Sharing out the kinetic energy in H₇⁶⁺ as a hexagonal pyramid

Nuclei 1–6 (charge 1) are at height z = 0, 1.2 from the z axis, at azimuths 0°, 60°, …, 300°; nucleus 7 (charge 1) is at (0,0,1.44). They are held fixed. An electron in ℝ³, at distances r₁, …, r₇ from them, has H = −½Δ − 1/r₁ − … − 1/r₇ in atomic units. How well do fragments of fewer than 7 nuclei bound its ground energy E from below?

Bounds are rounded outwards (lower ones down, upper ones up). Gaps, and the percentages of them closed, come from the printed bounds.

The point group C₆v makes the sites within {1–6} equivalent. The distances are
site | to 1 | to 2 | to 3 | to 4 | to 5 | to 6 | to 7
1 | 0 | 1.2 | 2.08 | 2.4 | 2.08 | 1.2 | 1.87
7 | 1.87 | 1.87 | 1.87 | 1.87 | 1.87 | 1.87 | 0

If H is an average of Hamiltonians with charges on fewer sites, E is at least the average of their ground energies, since H's ground state is a trial state for each of these fragments. If each fragment's weight is shared among its images under C₆v, it's enough to match the total charges 6 on {1–6} and 1 on {7}. Single atoms do best with charge 7 each and the weights 6/7 and 1/7, which gives E ≥ −24.5. For more sites, a search with linear programs picks weights, and charges in steps of 0.5. Beyond pairs it skips some sets of sites, favouring the most spread out. Pairs are certified in spheroidal coordinates, larger fragments by Birman–Schwinger.

With nearest-neighbour pairs:
−½Δ − 3.5/r₁ − 3.5/r₂ (sites 1.2 apart) ≥ −9.55, weight 5/7
−½Δ − 3.5/r₁ − 3.5/r₇ (sites 1.87 apart) ≥ −8.09, weight 2/7
The charges add up: (5/7)(7) + (2/7)(3.5) = 6 on {1–6}; (2/7)(3.5) = 1 on {7}. So E ≥ −(5/7)(9.55) − (2/7)(8.09) ≥ −9.14.

With all pairs:
−½Δ − 3.5/r₁ − 3.5/r₄ (sites 2.4 apart) ≥ −7.61, weight 5/7
−½Δ − 3.5/r₁ − 3.5/r₇ (sites 1.87 apart) ≥ −8.09, weight 2/7
The charges add up: (5/7)(7) + (2/7)(3.5) = 6 on {1–6}; (2/7)(3.5) = 1 on {7}. So E ≥ −(5/7)(7.61) − (2/7)(8.09) ≥ −7.75.

With triples:
−½Δ − 2.5/r₁ − 2.5/r₃ − 2.5/r₅ (sites 2.08, 2.08, 2.08 apart) ≥ −5.85, weight 8/15
−½Δ − 2/r₁ − 2/r₄ − 2/r₇ (sites 2.4, 1.87, 1.87 apart) ≥ −4.40, weight 1/3
−½Δ − 2.5/r₁ − 2.5/r₄ − 2.5/r₇ ≥ −6.01, weight 2/15
The charges add up: (8/15)(7.5) + (1/3)(4) + (2/15)(5) = 6 on {1–6}; (1/3)(2) + (2/15)(2.5) = 1 on {7}. So E ≥ −(8/15)(5.85) − (1/3)(4.40) − (2/15)(6.01) ≥ −5.39.

With quadruples:
−½Δ − 1.5/r₁ − 1/r₂ − 1.5/r₃ − 2/r₅ (sites 1.2, 2.08, 2.08, 1.2, 2.4, 2.08 apart) ≥ −4.18, weight 1/3
−½Δ − 2/r₁ − 2/r₃ − 2/r₅ − 1.5/r₇ (sites 2.08, 2.08, 1.87, 2.08, 1.87, 1.87 apart) ≥ −5.25, weight 2/3
The charges add up: (1/3)(6) + (2/3)(6) = 6 on {1–6}; (2/3)(1.5) = 1 on {7}. So E ≥ −(1/3)(4.18) − (2/3)(5.25) ≥ −4.90.

All 7 nuclei together, with 17 Sturmian shells each, give −4.6220 ≤ E ≤ −4.6204 in 3.8 s. Gaps are measured from −4.6204.
fragments | site sets tried | lower | gap/(−E) | previous gap closed | added time
atoms | 2 | −24.5 | 430% | – | –
nearest-neighbour pairs | 2 | −9.14 | 98% | 77% | 0.2 s
all pairs | 4 | −7.75 | 68% | 31% | 0.2 s
triples | 5 | −5.39 | 17% | 75% | 12 s
quadruples | 5 | −4.90 | 6.1% | 64% | 15 s

By weight, the chosen pairs are 2.25 apart, against 1.81 over all 21 pairs. Searching again without one pair and its equivalents takes −7.75 to −9.26 for {1,7} and −7.94 for {1,4}. The pair bound lets each fragment choose its own state, with these uncertified moments:
state | ⟨−½Δ⟩ | ⟨1/r⟩ at 1–6 | ⟨1/r⟩ at 7
{1,4}, charges 3.5, 3.5 | 6.00 | 1.94 | –
{1,7}, charges 3.5, 3.5 | 5.74 | 1.98 | 1.98
all 7 | 0.93 | 0.806 | 0.711
On average they pay 5.93 of kinetic energy for 13.7 of attraction, where the real state pays 0.93 for 5.6.

The nuclei repel by at least 12.33, so the −9.14 from nearest-neighbour pairs, unlike the atoms' bound, puts this geometry above −0.5, the energy of hydrogen and 6 distant bare nuclei.